The anatomy of a DQG certificate for sextet FeN, (13e, 10o)

The bond length is set to 1.59 Å. H is the Coulomb Hamiltonian of 13 electrons in the 10 natural orbitals of a ⁶A₁ CASSCF/cc-pVDZ solution, with 10 inner orbitals (6 a₁, 2 b₁, 2 b₂) kept full. This finite model is defined by its integrals in double precision, and its lower bounds say nothing about the continuum.

Orbitals (C2v labels; main atomic weights):
1 (a₁): N 2sσ
2 (b₁), 3 (b₂): π; Fe 3d 53%, N 2p 46%
4 (a₁): σ; Fe 3d 49%, N 2p 45%
5 (b₁), 6 (b₂): π*; N 2p 49%, Fe 3d 46%
7 (a₁): σ on Fe; Fe 4s 75%, Fe 3d 13%
8 (a₁), 9 (a₂): Fe 3dδ
10 (a₁): σ*; N 2p 49%, Fe 3d 33%

The determinant Φ with occupations |2222111110⟩ and unpaired spins up lies at −1316.6299 hartree. E is H's lowest sextet eigenvalue, in millihartree (mEh) from there, and −E will be called the correlation energy. Which spin and symmetry blocks of the D, Q and G conditions carry the lower bound, and which squares hold its slack?

Energy bounds are rounded outwards (lower ones down, upper ones up). The gaps and percentages that follow come from the printed numbers, except the channels' shares in Φ and Ψ, which are rounded to add up to 100%.

⟨H⟩ is linear in the one- and two-electron density matrices (the moments), so its minimum under conditions that every state obeys is a lower bound, here certified in interval arithmetic. The minimizing moments are called the optimum. With annihilators a, occupations n = a†a and their total N, ⟨B†B⟩ ≥ 0 for any linear combination B of monomials aa (D), a†a† (Q) or a†a (G). For aaa (T1) or a†aa (T2), the three-electron terms cancel in ⟨B†B + BB†⟩ ≥ 0. T2′ is ⟨B†B + CC†⟩ ≥ 0, where C is of type a†aa and B adds single annihilators to it. The moments are averaged over the sextet (Φ's and Ψ's below, too), and obey the sum rules ⟨S²⟩ = 35/4 and ⟨X(N − 13)⟩ = 0 for X = 1 or a†a. So the 13 electrons form 20 singlet and 58 triplet pairs, and the 7 holes 7/2 and 35/2. The singlet operators are P(p,q) = (a_p↑a_q↓ + a_q↑a_p↓)/√2, P(p,p) = a_p↑a_p↓ and C(p,q) = (a†_p↑a_q↑ + a†_p↓a_q↓)/√2, and the triplets are represented by R(p,q) = a_p↑a_q↑ and M(p,q) = a†_p↑a_q↓. Each condition thus splits into a singlet and a triplet channel, which are matrices with a row for each operator.

Full CI (522 ⁶A₁ functions) gives a state Ψ with the leading weights |2222111110⟩ 0.797, |2221111111⟩ 0.040, |2220111112⟩ 0.032, |2121211111⟩ 0.030, |2211121111⟩ 0.030, |2112221110⟩ 0.029 and occupations 1.997, 1.910, 1.910, 1.779, 1.087, 1.087, 1.011, 1.003, 1.003, 0.214. Another sextet lies only about 68 mEh higher, so an optimum may resemble a mixture of states more than Ψ. Ψ proves E ≤ −198.72 and is numerically exact, so a lower bound's gap to that is its own slack. DQG gives E ≥ −258.6 in 0.9 s, a gap of 59.88 mEh, or 30% of the correlation energy.

The multipliers found write H − L = Σ w B†B, with L the bound and w ≥ 0 in mEh, up to the sum rules and the spin average. So in Φ the squares add up to −L = 258.6 mEh. These are the largest, with the leading terms of each normalized B (all such details are uncertified).
block | terms of B that annihilate Φ | its other terms | w | ⟨B†B⟩ in Φ | product
G singlet A₁ | 0.45 C(4,10) + 0.39 C(2,5) + 0.39 C(3,6) + … | −0.30 C(8,8) − 0.30 C(9,9) + 0.24 C(5,2) + 0.24 C(6,3) + 0.23 C(10,4) + … | 1712 | 0.12 | 205
Q singlet A₁ | 0.86 P†(1,1) + 0.32 P†(1,10) + 0.18 P†(4,4) + … | 0.11 P†(10,10) − 0.04 P†(7,10) | 664 | 0.012 | 7.97
That is 82% of the sum.

In Ψ they add up to the gap, and the bound would be exact if every B annihilated Ψ. These are the largest there.
block | terms of B that annihilate Φ | its other terms | w | ⟨B†B⟩ in Ψ | product
G singlet A₁ | 0.45 C(4,10) + 0.39 C(2,5) + 0.39 C(3,6) + … | −0.30 C(8,8) − 0.30 C(9,9) + 0.24 C(5,2) + 0.24 C(6,3) + 0.23 C(10,4) + … | 1712 | 0.0071 | 12.2
G singlet B₂ | 0.39 C(6,10) + 0.38 C(3,4) − 0.36 C(8,6) + … | 0.12 C(8,3) + 0.12 C(9,2) + 0.07 C(10,6) − 0.06 C(6,4) − 0.02 C(10,3) | 139 | 0.026 | 3.61
G singlet B₁ | 0.39 C(5,10) + 0.38 C(2,4) + 0.36 C(8,5) + … | −0.12 C(8,2) + 0.12 C(9,3) + 0.07 C(10,5) − 0.06 C(5,4) − 0.02 C(10,2) | 139 | 0.026 | 3.61
G singlet A₁ | 0.63 C(8,10) − 0.35 C(4,8) + 0.27 C(2,5) + … | −0.26 C(8,4) − 0.25 C(5,5) + 0.25 C(6,6) − 0.19 C(2,2) + 0.19 C(3,3) + … | 91.9 | 0.030 | 2.76
That is 37% of the sum.

Each channel's share of those two sums, over all its squares before rounding, and the bound without it:
channel | rows | in Φ | in Ψ | E ≥ without it | factor on the gap
D singlet | 55 | < 1% | < 1% | −259.7 | ×1.02
D triplet | 45 | < 1% | < 1% | −258.6 | ×1.00
Q singlet | 55 | 11% | 20% | −358.5 | ×2.67
Q triplet | 45 | 1% | 8% | −262.0 | ×1.06
G singlet | 100 | 87% | 68% | −2547 | ×39.2
G triplet | 100 | 1% | 4% | −259.8 | ×1.02

Without the G singlet, the optimum violates G, for example on orbitals 4 [σ], 9 [Fe 3dδ] and 10 [σ*]. Take B₁ = a†₉↑a₄↑ and B₂ = a†₉↑a₁₀↑.
rounded mean of | Ψ | optimum
B₁†B₁ = n₄↑(1−n₉↑) = n₄↑ − n₄↑n₉↑ | 0.446 | 0.217
B₂†B₂ = (1−n₉↑)n₁₀↑ = n₁₀↑ − n₉↑n₁₀↑ | 0.055 | 0.066
B₁†B₂ = (1 − n₉↑)a†₄↑a₁₀↑ | 0.037 | −0.330
In the last column the cross term's size exceeds the Cauchy–Schwarz limit √(0.217×0.066) = 0.120. For B = B₁ + B₂, ⟨B†B⟩ = 0.217 + 0.066 − 2×0.330 = −0.377, against 0.575 in Ψ.

Without the Q singlet, the optimum violates Q, for example on orbitals 2 [π] and 5 [π*]. Take B₁ = a†₅↑a†₅↓ and B₂ = a†₂↑a†₂↓.
rounded mean of | Ψ | optimum
B₁†B₁ = (1−n₅↑)(1−n₅↓) = 1 − n₅↑ − n₅↓ + n₅↑n₅↓ | 0.001 | 0.158
B₂†B₂ = (1−n₂↑)(1−n₂↓) = 1 − n₂↑ − n₂↓ + n₂↑n₂↓ | 0.001 | −0.012
B₁†B₂ = a₅↓a₅↑a†₂↑a†₂↓ = a†₂↑a†₂↓a₅↓a₅↑ | 0.000 | −0.207
The last column's −0.012 for B₂ is already impossible, and the cross term makes it worse. For B = B₁ + B₂, ⟨B†B⟩ = 0.158 − 0.012 − 2×0.207 = −0.268, against 0.002 in Ψ.

Without the Q triplet, the optimum violates Q, for example on orbitals 4 [σ] and 10 [σ*]. For B = a†₄↑a†₁₀↑, B†B = (1−n₄↑)(1−n₁₀↑) = 1 − n₄↑ − n₁₀↑ + n₄↑n₁₀↑ has the mean 0.024 in Ψ, but −0.022 in that optimum.

Dropping a single symmetry block of G gives these lower bounds, and factors on the gap.
symmetry | rows | singlet | triplet
A₁ | 34 | −2529 (×38.9) | −259.8 (×1.02)
A₂ | 18 | −277.2 (×1.31) | −258.6 (×1.00)
B₁ | 24 | −286.8 (×1.47) | −258.6 (×1.00)
B₂ | 24 | −286.8 (×1.47) | −258.6 (×1.00)

Adding three-index channels to DQG, one at a time:
added | rows | E ≥ | gap closed | seconds
T1 doublet | 330 | −245.3 | 22% | 1.2
T1 quartet | 120 | −258.6 | 0% | 0.6
T2′ doublet | 1010 | −219.1 | 66% | 8.2
T2′ quartet | 450 | −256.2 | 4.0% | 1.5
all four | 1910 | −218.34 | 67% | 9.5